Freezing one spin at a time: a lower bound for a wheel with 7 spokes in the Hubbard model

The eight sites have one orbital each, and the 14 bonds are 1–2–…–8, 1–7, 1–8, 2–8, 3–8, 4–8, 5–8 and 6–8. The Hamiltonian is H = −t Σ hᵢⱼ + Σ εᵢnᵢ + U Σ nᵢ↑nᵢ↓, where hᵢⱼ = Σσ (c†ᵢσ cⱼσ + h.c.) hops along a bond. Here t = 1 and U = 6, so energies are in units of t. The site energy εᵢ is −1 on site 8, and 0 elsewhere.

We bound E₀, the lowest energy of this finite lattice model with eight electrons, from below using only 8×8 matrices.

Bounds are rounded outwards (lower ones down, upper ones up), unless marked “about”. Gaps and percentages come from the printed numbers.

The one-electron levels are −4.193, −1.247 (twice), 0.445 (twice), 1.193 and 1.802 (twice), so eight free electrons leave an open shell, with two in the two orbitals at 0.445. Minimizing the one-body part and the interaction separately gives about −12.48. From above, the best determinant found, which breaks spin symmetry with |n↑ − n↓| up to 0.90, gives −4.243 and a Lanczos vector of spin 0 over 4900 determinants gives E₀ ≤ −5.066, a correlation energy of 0.823.

Every multiplet has a state with four electrons of each spin. Write H = H↑ + H↓, where H↑ has the up spins' one-body terms and half of the interaction. The down electrons don't move in H↑ (a Falicov–Kimball model), so its minimum is found by freezing them on four sites, raising those by 3, and filling the lowest four levels. H↓ has the same minimum. There are 70 patterns, in 8 symmetry classes, and all were bounded in interval arithmetic in <0.01 s. A bond is cut if just one of its ends holds a frozen electron.

frozen on | equivalent patterns | bonds cut | moving electrons there | energy ≥
{1, 3, 5, 8} | 7 | 10 | 0.64 | −3.0705
{1, 2, 4, 6} | 7 | 10 | 0.43 | −3.0508
{1, 2, 3, 5} | 14 | 8 | 0.50 | −2.9771
{1, 2, 4, 5} | 7 | 8 | 0.46 | −2.8745
{1, 2, 3, 4} | 7 | 6 | 0.47 | −2.7286
{1, 2, 4, 8} | 14 | 8 | 0.66 | −2.6477
{1, 2, 5, 8} | 7 | 8 | 0.66 | −2.6214
{1, 2, 3, 8} | 7 | 6 | 1.14 | −2.1673

With {1, 3, 5, 8} frozen, the filled levels are −2.625, −0.794, −0.377 and 0.726, and the next is 2.836. No pattern cuts more than its 10 bonds. Before rounding, the filled levels add up to the table's first energy, so E₀ ≥ 2×(−3.0705) = −6.1410. That closes 86% of the distance from −12.48 to the upper bound and leaves 131% of the correlation energy.

Nothing yet makes the frozen and the moving electrons share one density, as the two spins do at Sᶻ = 0 in any multiplet. Adding Σ wᵢ(nᵢ↑ − nᵢ↓) to H↑ and subtracting it from H↓ leaves H unchanged, and keeps the halves mirror images. A moving electron now pays wᵢ and a frozen one −wᵢ. The table gives mean densities per spin and site for the pattern above, each rounded on its own, and tuned values of w, with w₁ = 0.

equivalent sites | frozen | moving | trial state | w
1, 2, 3, 4, 5, 6, 7 | 3/7 | 0.54 | 0.49 | 0
8 | 1 | 0.24 | 0.54 | −0.01

lowest patterns now | bonds cut | filled levels' sum ≥ | Σw over the pattern | energy ≥
{1, 3, 5, 8} | 10 | −3.0729 | −0.01 | −3.0629
{1, 2, 4, 6} | 10 | −3.0595 | 0 | −3.0595
{1, 2, 3, 5} | 8 | −2.9849 | 0 | −2.9849
{1, 2, 4, 5} | 8 | −2.8829 | 0 | −2.8829
{1, 2, 3, 4} | 6 | −2.7359 | 0 | −2.7359
{1, 2, 4, 8} | 8 | −2.6502 | −0.01 | −2.6402

So E₀ ≥ 2×(−3.0629) = −6.1258, and the gap shrinks by 1%, to 129% of the correlation energy. For other U and electron numbers N the same steps give:

U | N | a lowest pattern at w = 0 | bonds cut | E₀ ≥ | with tuned w | E₀ ≤ (determinant)
−4 | 8 | {1, 2, 4, 6} | 10 | −23.632 | −23.472 | −21.792
0.5 | 8 | {1, 3, 5, 8} | 10 | −11.700 | −11.664 | −11.550
2 | 8 | {1, 3, 5, 8} | 10 | −9.678 | −9.507 | −8.761
4 | 8 | {1, 3, 5, 8} | 10 | −7.632 | −7.446 | −5.623
8 | 8 | {1, 2, 4, 6} | 10 | −5.407 | −5.222 | −3.473
16 | 8 | {1, 2, 4, 6} | 10 | −4.048 | −3.384 | −2.249
6 | 2 | {1} | 3 | −8.083 | −7.612 | −7.290
6 | 4 | {1, 4} | 6 | −10.137 | −9.670 | −8.760
6 | 6 | {1, 3, 5} | 9 | −9.732 | −9.458 | −7.543
6 | 10 | {1, 2, 4, 5, 8} | 7 | 2.889 | 3.151 | 4.947
6 | 12 | {1, 2, 3, 4, 5, 6} | 8 | 15.513 | 15.786 | 16.715
6 | 14 | {1, 2, 3, 4, 5, 6, 7} | 7 | 30.396 | 30.396 | 30.397